Anticommutation bounds for Ising bonds with mixed axes in a field on a trivalent cage of 2 triangles, 3 quadrilaterals and 2 hexagons

With Pauli matrices X, Y, Z on 10 sites, H is the sum of
−XᵢXⱼ on i–j = 1–7, 2–8, 7–8, 9–10
−ZᵢZⱼ on i–j = 1–2, 1–6, 2–3, 3–4, 3–9, 4–5, 4–10, 5–6, 5–10, 6–7, 8–9
−Zᵢ on every site
Bound its lowest eigenvalue E₀.

Bounds, including those on the stars' eigenvalues, are rounded outwards (lower ones down, upper ones up). Percentages come from the printed bounds.

The 25 terms alone give E₀ ≥ −25×1 = −25. If strings P anticommute in pairs, (Σ cP)² = Σ c². Split H into such groups, and add up their minima:
  −X₁X₇ − Z₁Z₆ ≥ −√2
  −X₂X₈ − Z₂Z₃ ≥ −√2
  −X₇X₈ − Z₆Z₇ ≥ −√2
  −X₉X₁₀ − Z₃Z₉ ≥ −√2
  the 17 terms left, one by one, ≥ −17
So E₀ ≥ −4×√2 − 17×1 ≥ −22.657.

Halving some terms between two groups does better:
  −0.5X₁X₇ − Z₁Z₆ ≥ −√1.25
  −0.5X₁X₇ − Z₁ ≥ −√1.25
  −0.5X₂X₈ − Z₂Z₃ ≥ −√1.25
  −0.5X₂X₈ − Z₈ ≥ −√1.25
  −0.5X₇X₈ − Z₆Z₇ ≥ −√1.25
  −0.5X₇X₈ − Z₈Z₉ ≥ −√1.25
  −0.5X₉X₁₀ − Z₄Z₁₀ ≥ −√1.25
  −0.5X₉X₁₀ − Z₁₀ ≥ −√1.25
  the 13 terms left, one by one, ≥ −13
So E₀ ≥ −8×√1.25 − 13×1 ≥ −21.945.

Or split H into stars, each with the field on a site and half of each of its bonds. Their lowest eigenvalues are at least −2.062 for {1,2,9,10}, −2.5 for {3,4,5,6} and −1.803 for {7,8}, so E₀ ≥ −21.854.

From above, take a stabilizer state with Z₁ = Z₂ = Z₃ = Z₄ = Z₅ = Z₆ = Z₇ = Z₈ = Z₉ = Z₁₀ = +1. Then Z₁Z₂ = Z₁·Z₂ = +1, Z₁Z₆ = Z₁·Z₆ = +1, Z₂Z₃ = Z₂·Z₃ = +1, Z₃Z₄ = Z₃·Z₄ = +1, Z₃Z₉ = Z₃·Z₉ = +1, Z₄Z₅ = Z₄·Z₅ = +1, Z₄Z₁₀ = Z₄·Z₁₀ = +1, Z₅Z₆ = Z₅·Z₆ = +1, Z₅Z₁₀ = Z₅·Z₁₀ = +1, Z₆Z₇ = Z₆·Z₇ = +1 and Z₈Z₉ = Z₈·Z₉ = +1. The other 4 terms average 0, as each anticommutes with one of these (X₁X₇ with Z₁, X₂X₈ with Z₂, X₇X₈ with Z₇, X₉X₁₀ with Z₉). So E₀ ≤ −21×1 = −21.

Diagonalization certifies −21.40966 ≤ E₀ ≤ −21.40965. Relative to that upper bound, the groups are 2.5% off, the stars 2.1% and the stabilizer state 1.9%. A moment bound minimizes ⟨H⟩ requiring only ⟨O†O⟩ ≥ 0, for O in the span of 1 and:
  the 30 single Paulis (69 moments after symmetry): E₀ ≥ −21.750, 1.6% off
  the 25 terms, knowing only which anticommute (Lovász): E₀ ≥ −21.586, 0.82% off
  the terms, with their true products (241 moments): E₀ ≥ −21.530, 0.56% off
  + all strings on a site or bond (519 moments, 0.3 s): E₀ ≥ −21.40966, <0.001% off
  + products of touching terms (849 moments, 0.7 s): E₀ ≥ −21.40966, <0.001% off
  + products of any two terms (3055 moments, 20 s): E₀ ≥ −21.40966, <0.001% off

Uncertified means of each type of term:
term | Lovász | last relaxation | a ground state
XX | 0.286 | 0.206 | 0.206
ZZ | 0.972 | 0.978 | 0.978
Z | 0.976 | 0.983 | 0.983